Three proposed lower bounds for one electron and charges 2 and 3/4 at R = 2.1

In atomic units and in the continuum, h = −∇²/2 − 2/r₁ − 3/(4r₂), with the centres fixed 2.1 apart. E is its lowest level.
Test these claims.
(a) Each centre binds the electron by at most its own 1s energy, so E ≥ −2 − 9/32.
(b) The 1s orbital of the first centre is that atom's exact ground state, so perturbing it to first order gives E ≥ −2 − (3/4)·(1 − 5.2·e^(−8.4))/2.1.
(c) Give the centres 1/2 and 1/2 of the kinetic energy: E ≥ −2/(1/2) − (9/32)/(1/2).

Final and intermediate bounds are rounded outwards (lower ones down, upper ones up) unless marked otherwise, with their coefficients and those of P rounded in the safe direction. Gaps come from the printed bounds.

1. A bound that holds. Put ξ = (r₁ + r₂)/2.1, η = (r₂ − r₁)/2.1, x = (1 − η)/2 and ψ = (ξ + c)^σ·e^(βη − pξ)P(x), with σ = 5.775/(2p) − 1. Then hψ/ψ + 2p²/2.1² = (GP/P − f)/(2r₁r₂), where y = 1/(ξ + c),
f = σ[2pc + σ + 1 − 2(p(c² − 1) + cσ)y + (σ − 1)(c² − 1)y²] and GP = x(1 − x)(4(p² − β²)P + 4βP′ − P″) + (1 − 2x)((2β − 2.625)P − P′).
By Barta's inequality, P > 0 and GP ≥ P·max f prove that h is at least −2p²/R², with R the distance between the centres. P comes from the power series, and a polynomial is nonnegative on [0, 1] if its coefficients' running sums are.
At p = 2.31, σ = 5.775/4.62 − 1 = 0.25, and c = 0.95 gives f ≤ 1.410 − 0.006y + 0.019y² ≤ 1.412 for 0 < y ≤ 1/1.95.
With β = 1.6, P = 1 − 0.84x + 0.9x² + 0.23x³ + 0.86x⁴ has GP − 1.412P = 0.003 + 0.00148x + 0.006604x² − 0.009854x³ + 26.375732x⁴ − 16.009228x⁵ − 9.549784x⁶, with running sums 0.003, 0.00448, 0.011084, 0.00123, 26.376962, 10.367734, 0.81795.
So E ≥ −2·2.31²/2.1² = −2.42.

2. A trial state. Take e^(−2.2ξ)Y with Y = 1 + 1.7η + 2η² + 1.7η³ + 0.7η⁴. The volume element is (ξ² − η²)dξ dη. So for charges Z₁ and Z₂ and a decay rate w in ξ, ⟨h⟩ = 2⟨w²(ξ² − 1) + (1 − η²)Y′²/Y² − R(Z₁ + Z₂)ξ − R(Z₁ − Z₂)η⟩/(R²⟨ξ² − η²⟩), with separate averages over ξ and η. The weight e^(−4.4ξ) on ξ > 1 gives ⟨ξ⟩ = 27/22 and ⟨ξ²⟩ = 377/242. Also
Y² = 1 + 3.4η + 6.89η² + 10.2η³ + 11.18η⁴ + 9.18η⁵ + 5.69η⁶ + 2.38η⁷ + 0.49η⁸ and (1 − η²)Y′² = 2.89 + 13.6η + 30.45η² + 36.72η³ + 15.07η⁴ − 21.76η⁵ − 40.57η⁶ − 28.56η⁷ − 7.84η⁸.
The weight Y² has mean about 6.39997 on |η| < 1, and gives ⟨η⟩ ≈ 0.742067, ⟨η²⟩ ≈ 0.622697 and ⟨(1 − η²)Y′²/Y²⟩ ≈ 1.46675. So
⟨h⟩ ≈ 2(2.2²·0.55785 + 1.46675 − 5.775·1.22727 − 2.625·0.742067)/(2.1²(1.55785 − 0.622697)), and ⟨h⟩ ≤ −2.3611.

3. The claims.
(a) comes to −2.2813 (rounded down), and is false: the trial state lies at least 0.0798 below it. Each 1s energy uses the whole kinetic energy, and h has it only once.
(b) comes to −2.3568 (rounded down), and is false: the trial state lies at least 0.0043 below it. E is concave in the second charge, so its tangent is an upper bound.
(c) comes to −4.5625, and is sound. The best share for the first is 8/11, which gives −121/32.

Result: −2.42 ≤ E ≤ −2.3611. Relative to the trial state's total binding, 2.3611, the gaps are 2.5% (local energy) and 93.2% (claim (c)).